A particle in a polyiamond of 36 triangles

·· ·· ▲A ▼B ▲C ▼D ▲E ·· ▲F
·· ▲G ▼H ▲I ▼J ▲K ▼L ▲M ▼N
▲O ▼P ▲Q ▼R ▲S ▼T ▲U ▼V ▲W
▼X ▲Y ▼Z ▲a ▼b ▲c ▼d ▲e ··
·· ▼f ▲g ▼h ▲i ▼j ·· ·· ··

These equilateral triangles of side 1 are joined along their common edges. Bound the lowest eigenvalue λ₁ of the continuum −∇² with hard walls. Then enclose the next levels.

Bounds are rounded outwards (lower ones down, upper ones up), and the tabulated levels μ are rounded down. Gaps and ratios come from the printed bounds.

The area is 9√3, so Faber–Krahn gives λ₁ ≥ 1.165. Along the three lattice directions, chord lengths ℓ are at most (5, 5, 4) in Q, R, S, T and U; (5, 4, 4) in I, J, K, P, Z, a, b, c and d; (4, 4, 4) in G and H. Each chord costs at least π²/ℓ², |∇ψ|² is 2/3 of the three squared derivatives' sum, and no triangle, listed or not, has a smaller Σ1/ℓ² than the first, so λ₁ ≥ (2π²/3)(1/25 + 1/25 + 1/16) ≥ 0.9376.

Crouzeix–Raviart functions are linear on each triangle and match only at edge midpoints. Their lowest level μ obeys μu = 16u − 4s, where s sums u over the other edges of an edge's two triangles. By Collatz–Wielandt, the largest s/u for any positive u on the 45 inner edges bounds μ from below:

edge | u | s | s/u ≤
AB | 16 | 31 + 27 = 58 | 3.625
AH | 31 | 16 + 35 + 62 = 113 | 3.646
BC | 27 | 16 + 27 + 56 = 99 | 3.667
CD | 27 | 27 + 56 + 17 = 100 | 3.704
CJ | 56 | 27 + 27 + 76 + 77 = 207 | 3.697
DE | 17 | 27 + 35 = 62 | 3.648
EL | 35 | 17 + 66 + 46 = 129 | 3.686
FN | 7 | 26 | 3.715
GH | 35 | 31 + 34 + 62 = 127 | 3.629
GP | 34 | 35 + 30 + 60 = 125 | 3.677
HI | 62 | 31 + 35 + 76 + 87 = 229 | 3.694
IJ | 76 | 56 + 62 + 87 + 77 = 282 | 3.711
IR | 87 | 62 + 76 + 86 + 98 = 322 | 3.702
JK | 77 | 56 + 76 + 66 + 87 = 285 | 3.702
KL | 66 | 35 + 77 + 87 + 46 = 245 | 3.713
KT | 87 | 77 + 66 + 97 + 82 = 322 | 3.702
LM | 46 | 35 + 66 + 26 + 43 = 170 | 3.696
MN | 26 | 7 + 46 + 43 = 96 | 3.693
MV | 43 | 46 + 26 + 58 + 28 = 158 | 3.675
OP | 30 | 34 + 15 + 60 = 109 | 3.634
OX | 15 | 30 + 25 = 55 | 3.667
PQ | 60 | 34 + 30 + 86 + 72 = 222 | 3.700
QR | 86 | 87 + 60 + 72 + 98 = 317 | 3.687
QZ | 72 | 60 + 86 + 52 + 69 = 267 | 3.709
RS | 98 | 87 + 86 + 97 + 93 = 363 | 3.705
ST | 97 | 87 + 98 + 93 + 82 = 360 | 3.712
Sb | 93 | 98 + 97 + 78 + 72 = 345 | 3.710
TU | 82 | 87 + 97 + 58 + 62 = 304 | 3.708
UV | 58 | 43 + 82 + 62 + 28 = 215 | 3.707
Ud | 62 | 82 + 58 + 56 + 32 = 228 | 3.678
VW | 28 | 43 + 58 = 101 | 3.608
XY | 25 | 15 + 52 + 25 = 92 | 3.680
YZ | 52 | 72 + 25 + 25 + 69 = 191 | 3.674
Yf | 25 | 25 + 52 + 14 = 91 | 3.640
Za | 69 | 72 + 52 + 78 + 54 = 256 | 3.711
ab | 78 | 93 + 69 + 54 + 72 = 288 | 3.693
ah | 54 | 69 + 78 + 26 + 27 = 200 | 3.704
bc | 72 | 93 + 78 + 56 + 40 = 267 | 3.709
cd | 56 | 62 + 72 + 40 + 32 = 206 | 3.679
cj | 40 | 72 + 56 + 19 = 147 | 3.675
de | 32 | 62 + 56 = 118 | 3.688
fg | 14 | 25 + 26 = 51 | 3.643
gh | 26 | 54 + 14 + 27 = 95 | 3.654
hi | 27 | 54 + 26 + 19 = 99 | 3.667
ij | 19 | 40 + 27 = 67 | 3.527

So μ ≥ 16 − 4×26/7 = 8/7, from FN. Liu's bound 1/λ₁ ≤ 1/μ + (0.1893h)² allows for what such functions miss on triangles of side h. With h = 1 it gives λ₁ ≥ 1.097. From above, take a continuous piecewise linear ψ with these values on the lattice with h = 1/2, where dots lie on the wall:

             ·   ·   ·   ·   ·       ·
           ·   4   5   5   3   ·   ·   ·
         ·   6   9  10   9   5   ·   0   ·
       ·   7  12  14  14  11   6   2   ·
     ·   7  12  16  17  15  10   5   ·
   ·   6  12  16  18  17  13   7   2   ·
 ·   4   9  14  17  17  13   8   ·   ·   ·
   ·   5  10  13  14  12   8   3   ·
     ·   5   8  10   9   6   ·   ·   ·
       ·   3   5   5   4   ·
         ·   ·   ·   ·   ·

With Σψ² = 5695 and Σψψ′ = 15668 over neighbouring pairs, λ₁ ≤ 32(17085 − 15668)/(17085 + 15668) ≤ 1.385. On finer meshes, the same two methods give:

h | edges | μ | lower | upper | gap/upper | time
1/2 | 198 | 1.280 | 1.265 | 1.375 | 8.0% | 10 ms
1/4 | 828 | 1.304 | 1.300 | 1.338 | 2.8% | 20 ms
1/8 | 3384 | 1.313 | 1.312 | 1.326 | 1.1% | 50 ms
1/16 | 13680 | 1.3165 | 1.3162 | 1.3214 | 0.39% | 1.1 s (also bounding λ₂ to λ₉)

The finest mesh also proves λ₂ ≥ ρ = 2.94. For a normalized trial state u of energy Λ < ρ and a field σ with div σ = −Λu, let η² = ∫|σ − ∇u|². Lehmann–Goerisch gives 1/λ₁ ≤ 1/Λ + ρη²/(Λ²(ρ − Λ)).

degree | triangles | η² | lower | upper Λ | gap/upper | time
2 | 144 | 0.0089 | 1.309 | 1.326 | 1.3% | 10 ms
4 | 144 | 0.0022 | 1.3161 | 1.32017 | 0.31% | 20 ms
2 | 240, graded | 0.0013 | 1.3176 | 1.3200 | 0.18% | 10 ms
4 | 336, graded | 1.04×10⁻⁵ | 1.318785 | 1.3188043 | 0.0015% | 40 ms

With λ₆ ≥ 7.49 and five trial states of degree 4, the matrix form of the same bound gives:

level | Liu, h = 1/16 | lower | upper | upper over λ₁'s
2 | 2.940 | 2.94599 | 2.94606 | 2.23
3 | 3.692 | 3.70314 | 3.70329 | 2.81
4 | 5.431 | 5.44617 | 5.44648 | 4.13
5 | 5.701 | 5.71300 | 5.71322 | 4.33